23 + 2 + 4 unequal charges on the sphere S² with the Riesz repulsion 1/r²

29 classical particles lie on the unit sphere in ℝ³: 23 of kind A with charge q = 1, 2 of kind B with charge q = 6 and 4 of kind C with charge q = 10. A pair at chord distance r has the energy qq′ times 1/r². Enclose the lowest total energy E₀.

Bounds are rounded outwards (lower ones down, upper ones up). Unless stated otherwise, gaps come from the printed bounds, and shares of the gap are rounded so that they add up.

With t = x·y = 1 − r²/2, two unit charges have f(t) = 1/(2 − 2t). The zonal polynomials of S² are P₁ = t, P₂ = (3t² − 1)/2, P₃ = (5t³ − 3t)/2, P₄ = (35t⁴ − 30t² + 3)/8, … By the addition theorem, Σ_ij z_i z_j P_k(t_ij) ≥ 0 for any weights z.

First take z = q. Then any h = Σ c_k P_k ≤ f with c₁, c₂, … ≥ 0 gives E₀ ≥ [5625c₀ − 495h(1)]/2, as Σq = 75 and Σq² = 495. That is the Delsarte–Yudin problem for M = 125/11 ≈ 11.364 equal particles. If their low multipoles vanished, a particle's partners would have Σ t^j = M⟨t^j⟩ − 1, with the uniform average ⟨t^j⟩, that is −1, 2.7879, −1, 1.2727, −1, … The best h of degree m touches f at the nodes t of their Gauss or Radau rule, with weights w, and proves 247.5 Σ w f. The table uses the unrounded t and w.
m | t (w) | f(t) | lower bound
1 | −0.096 (10.36) | 0.4560 | 1169
2 | −1 (2.5), 0.191 (7.86) | 0.2500, 0.6180 | 1357
3 | −0.647 (4.78), 0.375 (5.58) | 0.3036, 0.8004 | 1464
4 | −1 (0.89), −0.472 (4.61), 0.424 (4.86) | 0.2500, 0.3398, 0.8682 | 1487

A single h touches f at the same t for all pairs, whatever their charges. Instead give pairs of the kinds a and b their own h_ab = c_ab + Σ G_k[a, b] P_k ≤ f. If the matrices G_k are positive semidefinite, each multipole term T_k = ½ Σ_ij q_i q_j G_k[a_i, a_j] P_k(t_ij) is nonnegative, and E is a constant plus Σ_pairs qq′(f − h_ab) + Σ T_k. A certificate of degree 3, checked in interval arithmetic, is
h_AA = 0.741 + 1.147 P₁ + 0.889 P₂ + 0.617 P₃
h_AB = 0.745 + 0.966 P₁ + 0.658 P₂ + 0.335 P₃
h_AC = 0.7269 + 0.866 P₁ + 0.535 P₂ + 0.231 P₃
h_BB = 0.7142 + 0.815 P₁ + 0.488 P₂ + 0.183 P₃
h_BC = 0.6873 + 0.73 P₁ + 0.396 P₂ + 0.126 P₃
h_CC = 0.6588 + 0.655 P₁ + 0.322 P₂ + 0.087 P₃
The G_k pass an exact positivity test, with determinants 1.4×10⁻⁶, 3.2×10⁻⁸, 1.5×10⁻⁷. The constant is qq′c_ab for each pair, less ½q² Σ_k G_k[a, a] for each particle:
E₀ ≥ 253 × 0.741 + 276 × 0.745 + 920 × 0.7269 + 36 × 0.7142 + 480 × 0.6873 + 600 × 0.6588 − 11.5 × 2.653 − 36 × 1.486 − 200 × 1.064 = 1515.9307.

Semidefinite programs give the best certificates. The middle columns are the dual optimum's nearest shell with at least 0.05 partners, as t (partners), and are uncertified.
degree | A around A | A around B | A around C | B around B | B around C | C around C | lower bound | seconds
1 | 0.055 (22) | −0.012 (23) | −0.067 (23) | −0.085 (1) | −0.143 (2) | −0.205 (3) | 1177 | 0.07
2 | 0.399 (16.94) | 0.306 (14.54) | 0.232 (18.13) | 0.199 (1) | 0.113 (1.67) | 0.018 (2.14) | 1378 | 0.09
3 | 0.637 (11.94) | 0.52 (10.3) | 0.426 (12.32) | 0.376 (1) | 0.261 (1.15) | 0.13 (1.86) | 1516 | 0.1
6 | 0.825 (5.31) | 0.661 (5.52) | 0.555 (10.73) | 0.441 (0.79) | 0.269 (1.37) | 0.055 (1.04) | 1626.4 | 0.3
9 | 0.859 (2.77) | 0.708 (7.1) | 0.621 (9.37) | 0.444 (1) | 0.027 (1.5) | −0.104 (2.53) | 1653.04 | 0.4
15 | 0.857 (2.66) | 0.715 (7.15) | 0.631 (8.84) | 0.45 (0.56) | 0.042 (1.61) | −0.107 (2.45) | 1654.99 | 0.9
24 | 0.858 (2.64) | 0.715 (7.07) | 0.63 (8.89) | 0.455 (0.62) | 0.041 (1.59) | −0.11 (2.48) | 1655.03 | 1.8

The best of 800 numerical descents (point group Cs) has its nearest pairs in these ranges (up to four in a row).
pairs | t (partners) | energy of all such pairs
A around A | 0.88 to 0.73 (2.78), 0.61 to 0.39 (3.39), 0.3 to −0.67 (12.26), −0.75 to −0.99 (3.57) | 226.047
A around B | 0.73 to 0.69 (7), 0.37 to 0.31 (3), −0.18 to −0.26 (4), −0.54 to −0.55 (4) | 228.996
A around C | 0.67 to 0.56 (8.25), 0.43 (0.25), 0.37 (0.5), 0.29 to 0.2 (2.5) | 700.958
B around B | 0.15 (1) | 21.240
B around C | 0.27 (0.5), 0.01 to −0.03 (1), −0.99 (0.5) | 231.588
C around C | −0.09 to −0.15 (2.5), −0.93 (0.5) | 249.490
So 1655.03 ≤ E₀ ≤ 1658.32. Relative to the upper bound, the gap is 10% with a single h of degree 4, and with matrices 29% at degree 1, 17% at 2, 8.6% at 3, 1.9% at 6, 0.32% at 9, 0.20% at 15 and 0.20% at 24.

From unrounded values, the last gap comes from f − h on AC pairs (22%), f − h on AA pairs (13%), T₉ (9%), T₇ (8%) and other terms, each no larger (48% in all). In the degree-24 certificate, the top eigenvectors of G₁, G₂, …, times the charges, weight a C 6.26, 4.61, 3.01, 1.58, 0.37, −0.59, −1.19, −1.41 times as much as an A, against the charge ratio 10.